Four protons and six neutrons in the 0g9/2 shell with a schematic force: bounds on the lowest I = 13, T = 1 level

Four protons and six neutrons occupy one j = 9/2 orbit, a finite basis of 20 states. In MeV,
H = 3 n₀ + 3 n₂ + n₄ − 2 n₅ + 3 n₆ − 3 n₇ − 3 n₈,
where n_J counts the pairs of angular momentum J = 0, …, 9 (isospin 1 for even J, 0 for odd). Bound E, the lowest of the 74 levels with total spin I = 13 and isospin T = 1.

Bounds are rounded outwards (lower ones down, upper ones up), and the certificate's collected terms down. Gaps and percentages come from the printed numbers.

⟨H⟩ depends only on the mean n_J ≥ 0, so minimizing it under any conditions that every state obeys bounds E from below. There are 10·9/2 = 45 pairs, so E ≥ 45·(−3) = −135. Written as a sum over pairs, T² fixes Y = n₀ + n₂ + n₄ + n₆ + n₈ at T(T + 1)/2 + 3·10·8/8 = 31. Likewise I² fixes X = 2 n₁ + 6 n₂ + 12 n₃ + 20 n₄ + 30 n₅ + 42 n₆ + 56 n₇ + 72 n₈ + 90 n₉ at I(I + 1) + 10·8·j(j + 1) = 182 + 1980 = 2162. These sum rules give −85.47, at n₁ = 14, n₄ = 49/26 and n₈ = 757/26.

The square of the rank-k multipole operator (k = 2, …, 9) can't be negative. Recoupled into pairs, it is G_k = 10 + 2 Σ R_k(J) n_J ≥ 0, with R_k(J) = −10(−1)^J{9/2 9/2 J; 9/2 9/2 k} (a 6j symbol). The isovector one (k ≥ 1) is G′_k = 30 + 2 (Σ_(J even) − 3 Σ_(J odd)) R_k(J) n_J ≥ 0. The SO(5) quasi-spin Casimir gives n₀ = [(10 − v)(16 − v)/4 + t(t + 1) − 2]/10 at seniority v and reduced isospin t. State counting allows (v, t) = (4, 1), (4, 0), (6, 2), (6, 1), (8, 1) and (8, 0), with n₀ = 9/5, 8/5, 7/5, 1, 2/5 and 1/5, so 1/5 ≤ n₀ ≤ 9/5.

Of these 19 inequalities the minimum violates eight. Each step imposes the violated one that raises the bound most. Only the closest runners-up are named, and bounds come from the unrounded minima.
1. G₅ = 10 − (858 n₀ + 338 n₁ − 247 n₂ − 387 n₃ − 17 n₄ + 339 n₅ + 104 n₆ − 376 n₇ + 204 n₈ − 36 n₉)/429 is −14.8 there. Imposing G₅ ≥ 0 gives E ≥ −79.10, at n₁ ≈ 5.73, n₃ ≈ 8.27, n₄ ≈ 3.48 and n₈ ≈ 27.52. In its place, G′₄ (which was −47) would give −83.53, G₃ (which was −38) would give −83.73 and G′₉ (which was −39) would give −84.13.
2. G₄ = 10 + (2574 n₀ + 1534 n₁ + 39 n₂ − 1041 n₃ − 1051 n₄ − 51 n₅ + 984 n₆ + 664 n₇ − 1116 n₈ + 324 n₉)/1287 is −16.6 there. Imposing G₄ ≥ 0 gives E ≥ −74.46, at n₁ ≈ 8.09, n₂ ≈ 4.54, n₄ ≈ 2.26, n₇ ≈ 5.91 and n₈ ≈ 24.20. In its place, G₃ (which was −21) would give −78.76, n₀ ≥ 1/5 would give −78.82 and G′₂ (which was −27) would give −78.96.
3. G₃ = 10 − (6006 n₀ + 4550 n₁ + 2093 n₂ − 555 n₃ − 2429 n₄ − 2709 n₅ − 1120 n₆ + 1568 n₇ + 2940 n₈ − 1764 n₉)/3003 is −30.4 there. Imposing G₃ ≥ 0 gives E ≥ −57.81, at n₀ ≈ 1.82, n₄ ≈ 8.27, n₅ ≈ 6.04, n₆ ≈ 4.53, n₇ ≈ 7.96 and n₈ ≈ 16.38. In its place, G′₄ (which was −31) would give −71.59.
4. G₂ = 10 + (66 n₀ + 58 n₁ + 43 n₂ + 23 n₃ + n₄ − 19 n₅ − 32 n₆ − 32 n₇ − 12 n₈ + 36 n₉)/33 is −7.65 there. Imposing G₂ ≥ 0 gives E ≥ −51.36, at n₀ ≈ 2.74, n₄ ≈ 10.14, n₅ ≈ 4.55, n₆ = 133/50, n₇ ≈ 7.42, n₈ ≈ 15.45 and n₉ ≈ 2.03. In its place, G′₇ (which was −2.1) would give −57.15.
5. Imposing n₀ ≤ 9/5 gives E ≥ −49.15, at n₀ = 9/5, n₁ ≈ 1.193, n₄ = 437/45, n₅ ≈ 4.257, n₆ = 56/15, n₇ ≈ 6.560, n₈ = 709/45 and n₉ ≈ 1.990.
6. G′₄ = 30 + (2574 n₀ − 4602 n₁ + 39 n₂ + 3123 n₃ − 1051 n₄ + 153 n₅ + 984 n₆ − 1992 n₇ − 1116 n₈ − 972 n₉)/1287 is −0.55 there. Imposing G′₄ ≥ 0 gives E ≥ −49.05, at n₀ = 9/5, n₁ ≈ 1.10, n₂ ≈ 0.164, n₄ ≈ 9.53, n₅ ≈ 4.40, n₆ = 56/15, n₇ ≈ 6.52, n₈ ≈ 15.78 and n₉ ≈ 1.99.
Now all 19 hold. For a certificate, subtract the conditions with rounded multipliers, collect terms, and give all 45 pairs the lowest coefficient:
H ≥ H − 0.45616 G₅ − 2.4925 G₄ − 1.4779 G₃ − 1.2435 G₂ − 3.0891 (9/5 − n₀) − 0.18081 G′₄ − 4.0157 (Y − 31) + 0.0095744 (X − 2162)
≥ 36.1015 − 1.8921 n₀ − 1.8921 n₁ − 1.8922 n₂ + 0.1409 n₃ − 1.8923 n₄ − 1.8923 n₅ − 1.8924 n₆ − 1.8923 n₇ − 1.8923 n₈ − 1.8922 n₉
≥ 36.1015 − 45·1.8924 ≥ −49.06. The unrounded certificate, which isn't printed, proves the stronger −49.05.
Leaving out one group at a time, the linear program falls to −78.05 without the even-rank G_k, to −69.82 without the odd-rank G_k, to −51.36 without seniority and to −49.15 without the G′_k.

Trial states in this sector bound E from above. One of greatest G₂, with n_J ≈ 1.06, 0.87, 4.36, 1.84, 5.92, 2.13, 7.16, 2.80, 12.50, 6.36, gives E ≤ −6.50. The best I = 13, T = 1 vector in 406 determinants (0.1 s), with n_J ≈ 0.42, 1.00, 2.43, 2.24, 5.07, 3.75, 8.67, 3.77, 14.41, 3.24, gives E ≤ −22.38. The best vector's excess of 26.68 MeV over −49.06 comes from the certificate's terms (multiplier times value in the unrounded state), led by 2.4925·2.90 for G₄ (27%), 2.0333·2.24 for n₃ (17%), 1.4779·2.92 for G₃ (16%), 3.0891·1.38 for (9/5 − n₀) (16%) and 0.18081·15.0 for G′₄ (10%).

For O of the form a†a†a† (T1) or a†a†a (T2), the three-body terms of O†O + OO† ≥ 0 cancel, which leaves 49 matrix conditions on the n_J, of size ≤ 10. Step 6 violates 31, above all T2 at rank 5/2 and isospin 1/2. That one implies −15 n₀ − 5 n₁ + 67 n₂ + 154 n₃ + 4 n₄ − 45 n₅ − 3 n₆ + 2 n₇ − 17 n₈ + 28 n₉ ≥ 0, where step 6 has −392, and this cut alone gives −42.35. With all 49, a minimum (uncertified) has n_J ≈ 0.94, 0.25, 2.83, 1.35, 6.06, 3.94, 7.12, 5.37, 14.05, 3.08.
conditions | E ≥ | gap | time
sum rules | −85.47 | 403% | <1 ms
linear program | −49.05 | 170% | 4 ms
+ T1 | −39.71 | 111% | 20 ms
+ T2 | −27.45 | 32% | 60 ms
Gaps to the upper bound are shares of the 15.66 MeV of binding below −6.72, the mean energy of all T = 1 states. So −27.45 ≤ E ≤ −22.38 MeV, with the lower bound from the T2 row, whose own certificate isn't printed.

For 10 nucleons and I = 13, each isospin has its own value of Y, and so its own two lower bounds and upper bound:
T | levels | linear program | + T1, T2 | E ≤
0 | 55 | −53.69 | −30.37 | −25.29
1 | 74 | −49.05 | −27.45 | −22.38
2 | 31 | −39.79 | −21.61 | −16.43
3 | 3 | −25.82 | −12.84 | −5.13
The best trial state has T = 0, but these figures don't exclude T = 1 as the lowest.